Sturmian bounds for H₈⁷⁺ as a staggered trigonal dumbbell

Nucleus 1 (charge 1) is at (0,0,1.2); nucleus 2 (charge 1) is at (0,0,−1.2); nuclei 3–5 (charge 1) are at height z = 2.4, 1.8 from the z axis, at azimuths 0°, 120° and 240°; nuclei 6–8 (charge 1) are at height z = −2.4, 1.8 from the z axis, at azimuths 60°, 180° and 300°. They are held fixed. An electron in ℝ³, at distances r₁, …, r₈ from them, has H = −½Δ − 1/r₁ − … − 1/r₈ in atomic units. We enclose its ground energy E.

Bounds are rounded outwards (lower ones down, upper ones up), and the ratios Mv/v up for E's lower bound and down for its upper one. Gaps and percentages of −E come from the printed bounds.

The point group D₃d makes the sites within {1,2} and {3–8} equivalent. The table gives the distances Rᵢⱼ, the potential of the other charges Zⱼ, and ⟨H⟩ (rounded up) in each nucleus's own 1s orbital. Distances, overlaps and matrices are shown rounded, but used unrounded.
site | to 1 | to 2 | to 3 | to 4 | to 5 | to 6 | to 7 | to 8 | Σ Zⱼ/Rᵢⱼ | 1s energy
1 | 0 | 2.4 | 2.16 | 2.16 | 2.16 | 4.02 | 4.02 | 4.02 | 2.55 | −2.97
3 | 2.16 | 4.02 | 0 | 3.12 | 3.12 | 5.13 | 6 | 5.13 | 1.91 | −2.38
Site 1 gives E ≤ −2.97, and merging all 8 units of charge gives E ≥ −32.

In the inner product of −½Δ + k²/2, k/rᵢ = Σₙ Pᵢₙ/n, where Pᵢₙ projects on the n² Sturmians of shell n about site i (hydrogen orbitals, all with exponent k). So H ≥ −k²/2 exactly when K = Σ ZᵢPᵢₙ/n is at most k (Birman–Schwinger). Past shell N, replacing 1/n by 1/(N+1) raises K and gives a lower bound on E, while replacing it by 0 gives an upper bound. As Σₙ Pᵢₙ = 1, either leaves a finite matrix.

For N = 1, K ≤ 4 + ½Σ ZᵢPᵢ₁, and that sum's nonzero eigenvalues are those of Mᵢⱼ = S(Rᵢⱼ)Zⱼ, with the overlap S(R) = (1+kR)e^(−kR). For a positive v, the top one lies between the least and greatest (Mv)ᵢ/vᵢ (Collatz–Wielandt). At k = 4.6, S(2.16) = 0.00052 and the rest are under 0.0005. With v = 1 the greatest ratio is 1.002. So K ≤ 4 + 1.002/2 ≤ 4.6, and E ≥ −10.58.
For the upper bound, K ≥ Σ ZᵢPᵢ₁. At k = 1.45, S(2.16) = 0.180, S(2.4) = 0.138, S(3.12) = 0.060, S(4.02) = 0.020, S(5.13) = 0.0050 and S(6) = 0.0016. Here are M, with its columns summed over equivalent sites, and a v:
M | 1,2 | 3–8 | v | Mv/v
1 | 1.138 | 0.599 | 5 | 1.497
3 | 0.200 | 1.132 | 3 | 1.464
So K reaches 1.464 ≥ 1.45, and E ≤ −1.05125.

More shells, with k tuned, give these bounds in interval arithmetic. Only functions invariant under D₃d are needed, as the ground state is positive.
N | functions | tail 8/(N+1) | lower | upper | gap/(−E) | time
1 | 2 | 4 | −10.2 | −1.0 | 296% | 20 ms
2 | 7 | 8/3 | −5.59 | −1.55 | 130% | 20 ms
3 | 16 | 2 | −3.96 | −2.05 | 62% | 20 ms
4 | 31 | 8/5 | −3.42 | −2.47 | 31% | 20 ms
6 | 83 | 8/7 | −3.16 | −2.94 | 7.1% | 30 ms
8 | 174 | 8/9 | −3.122 | −3.075 | 1.5% | 50 ms
12 | 514 | 8/13 | −3.111 | −3.099 | 0.39% | 0.3 s
16 | 1137 | 8/17 | −3.1085 | −3.1036 | 0.16% | 1.6 s
19 | 1841 | 2/5 | −3.1078 | −3.1048 | 0.097% | 4.2 s
From N = 12 to 19 the gap falls like N^−3.0. The upper bound passes site 1's −2.97 by N = 8. An uncertified Ritz calculation in 380 Gaussians gives −3.1067.

A cut only misprices the weight beyond it. Here, uncertified, are the N = 19 trial state's weights ⟨Pᵢₙ⟩ in percent, the Gaussians' ⟨1/rᵢ⟩ = −∂E/∂Zᵢ, and the same derivative of the N = 2 lower bound.
site | n=1 | 2 | 3 | 4 | 5 | 6 | n>6 | ⟨1/rᵢ⟩ | at N=2
1 | 27.9 | 24.1 | 16.5 | 15.9 | 10.7 | 3.1 | 1.8 | 0.775 | 1.72
3 | 1.6 | 5.4 | 15.1 | 24.1 | 20.1 | 12.8 | 20.9 | 0.357 | 1.25
So ⟨−½Δ⟩ ≈ −3.107 + 2×0.775 + 6×0.357 ≈ 0.59. Cutting only some sites from 12 shells to 2 drops the lower bound from −3.111 to −4.984 for {3–8} (60% of −E) and −3.248 for {1,2} (4.4%).

Multiplying every length by t, at N = 12, with the nuclear repulsion U ≥ 8.275/t:
t | E | gap/(−E) | E + U at least
0.25 | [−9.0973, −9.0939] | 0.037% | 24.0
0.5 | [−5.4189, −5.4135] | 0.10% | 11.1
0.75 | [−3.9253, −3.9175] | 0.20% | 7.10
1 | [−3.111, −3.099] | 0.39% | 5.16
1.25 | [−2.600, −2.582] | 0.70% | 4.02
1.5 | [−2.251, −2.225] | 1.2% | 3.26
2 | [−1.816, −1.764] | 2.9% | 2.32
E rises with t (Lieb–Simon), so each row's lower bound holds out to the next, starting from −32 at t = 0. That keeps E + U above hydrogen's −0.5 for all t ≤ 2.